Squares of spin sums for a Heisenberg magnet on a graph of six sites and nine bonds

Site i has spin sᵢ and spin vector Sᵢ (ħ = 1). Enclose the lowest eigenvalue E₀ of
  (a) H = 2S₁·S₂ + S₁·S₃ + S₁·S₄ + 2S₂·S₅ + 2S₃·S₄ + 2S₃·S₆ + S₄·S₅ + 2S₄·S₆ + S₅·S₆, with spin 1 on sites 1, 3, 4, 5 and 6; 7/2 on site 2
  (b) H = S₁·S₂ + S₁·S₃ + 5S₁·S₄ + S₂·S₅ + 5S₃·S₄ + S₃·S₆ + 5S₄·S₅ + 5S₄·S₆ + S₅·S₆, with all spins 2

Bounds are rounded outwards (lower ones down, upper ones up). Percentages come from the rounded numbers as printed, and those for product states are rounded up.

(a) Each Sᵢ² is a number, so any diagonal may be added to the matrix of couplings. The diagonal (6, 3/2, 2, 3, 13/2, 5/2) makes it positive semidefinite:
  2H + 6S₁² + (3/2)S₂² + 2S₃² + 3S₄² + (13/2)S₅² + (5/2)S₆² = (1/6)(4S₁ + 3S₂ + 4S₅)² + (1/2)(S₁ + 2S₃ + 2S₄ + 2S₆)² + (S₄ + S₅)² + (1/2)(−2S₁ + 2S₅ + S₆)² + (1/30)(5S₁ − 4S₅)² + (3/10)S₅².
So E₀ ≥ −[6·2 + (3/2)·(63/4) + 2·2 + 3·2 + (13/2)·2 + (5/2)·2]/2 = −509/16 = −31.8125. Not every square can vanish:
  (4S₁ + 3S₂ + 4S₅)² ≥ 87/4. With A = S₁ + S₅ and B = S₂ it equals 12(A + B)² + 4A² − 3B², which is least when A + B, A and B have the spins 3/2, 2 and 7/2.
  (S₁ + 2S₃ + 2S₄ + 2S₆)² ≥ 2. With A = S₁ and B = S₃ + S₄ + S₆ it equals 2(A + B)² − A² + 2B², which is least when the spins are 1, 1 and 0.
  (5S₁ − 4S₅)² ≥ 42. With A = S₁ and B = S₅ it equals −20(A + B)² + 45A² + 36B², which is least when the spins are 2, 1 and 1.
  S₅² ≥ 2, as its spin is at least 1.
This adds [(1/6)·(87/4) + (1/2)·2 + (1/30)·42 + (3/10)·2]/2, and E₀ ≥ −57/2 = −28.5.

For an upper bound, take coherent spins in a plane, with sites 1 to 6 at 0°, 180°, 300°, 180°, 0°, 90°. Each bond gives its coupling times sᵢsⱼ times a cosine. Leaving out any zeros, ⟨H⟩ = 7·(−1) + 1/2 − 1 + 7·(−1) + 2·(−1/2) + 2·(−√3/2) − 1 = −33/2 − √3 ≤ −18.2320. For classical vectors of lengths sᵢ the same identity gives H ≥ −307/16, so no product state is more than 5.3% deeper.

To do better, take the state with
  S₂ + S₄ (spin 9/2) and S₁ + S₅ (spin 2) coupled to spin 5/2 up, with scalar product −11 and ⟨S₁ᶻ⟩ = ⟨S₅ᶻ⟩ = −5/7, ⟨S₂ᶻ⟩ = 55/18, ⟨S₄ᶻ⟩ = 55/63
  the singlet S₃·S₆ = −2
In a group of sites at its largest spin p, Sᵢ acts as sᵢ/p times the group's spin, and an inner bond gives sᵢsⱼ. The moments follow from a rule: if spins p and q are coupled to total spin S with Sᶻ = S, the first has the mean z component [S(S+1) + p(p+1) − q(q+1)]/(2S + 2). A bond between separate factors of the state gives ⟨Sᵢᶻ⟩⟨Sⱼᶻ⟩. This gives ⟨H⟩ = 2·(−77/18) − 11/9 + 2·(−77/18) + 2·(−2) − 11/9 = −212/9 ≤ −23.5555.

Hence −28.5 ≤ E₀ ≤ −23.5555, a gap of 21% of the trial energy's depth below the spectrum's mean (at 0). Numerically (uncertified) E₀ ≈ −24.3688, so the lower bound has 84% of the slack.

(b) The diagonal (5, 2, 3, 20, 5, 3) makes the couplings positive semidefinite:
  2H + 5S₁² + 2S₂² + 3S₃² + 20S₄² + 5S₅² + 3S₆² = (1/2)(S₁ + 2S₂ + S₅)² + (1/3)(S₁ + 3S₃ + 5S₄ + S₆)² + (5/21)(2S₁ + 7S₄ + 3S₅ + 2S₆)² + (3/28)(−3S₁ − S₅ + 4S₆)² + (9/4)(S₁ − S₅)².
So E₀ ≥ −[5·6 + 2·6 + 3·6 + 20·6 + 5·6 + 3·6]/2 = −114. Also
  (S₁ + 2S₂ + S₅)² ≥ 4. With A = S₁ + S₅ and B = S₂ it equals 2(A + B)² − A² + 2B², which is least when the spins are 1, 3 and 2.
  (S₁ − S₅)² ≥ 4. With A = S₁ and B = S₅ it equals −(A + B)² + 2A² + 2B², which is least when the spins are 4, 2 and 2.
This adds [(1/2)·4 + (9/4)·4]/2, and E₀ ≥ −217/2 = −108.5.

For an upper bound, take coherent spins in a plane, with sites 1 to 6 at 0°, 180°, 0°, 180°, 0°, 0°. Then ⟨H⟩ = 4·(−1) + 4 + 20·(−1) + 4·(−1) + 20·(−1) + 4 + 20·(−1) + 20·(−1) + 4 = −76. For classical vectors the same identity gives H ≥ −76, so this is a classical ground state.

To do better, take the state with
  S₁ + S₃ + S₅ + S₆ (spin 8) and S₂ + S₄ (spin 4) coupled to spin 4 up, with scalar product −36 and ⟨S₁ᶻ⟩ = ⟨S₃ᶻ⟩ = ⟨S₅ᶻ⟩ = ⟨S₆ᶻ⟩ = 9/5, ⟨S₂ᶻ⟩ = ⟨S₄ᶻ⟩ = −8/5
This gives ⟨H⟩ = −9/2 + 4 + 5·(−9/2) − 9/2 + 5·(−9/2) + 4 + 5·(−9/2) + 5·(−9/2) + 4 = −87.

Hence −108.5 ≤ E₀ ≤ −87, a gap of 25% of the trial energy's depth below the spectrum's mean (at 0). Numerically E₀ ≈ −87.3245, so the lower bound has 98% of the slack.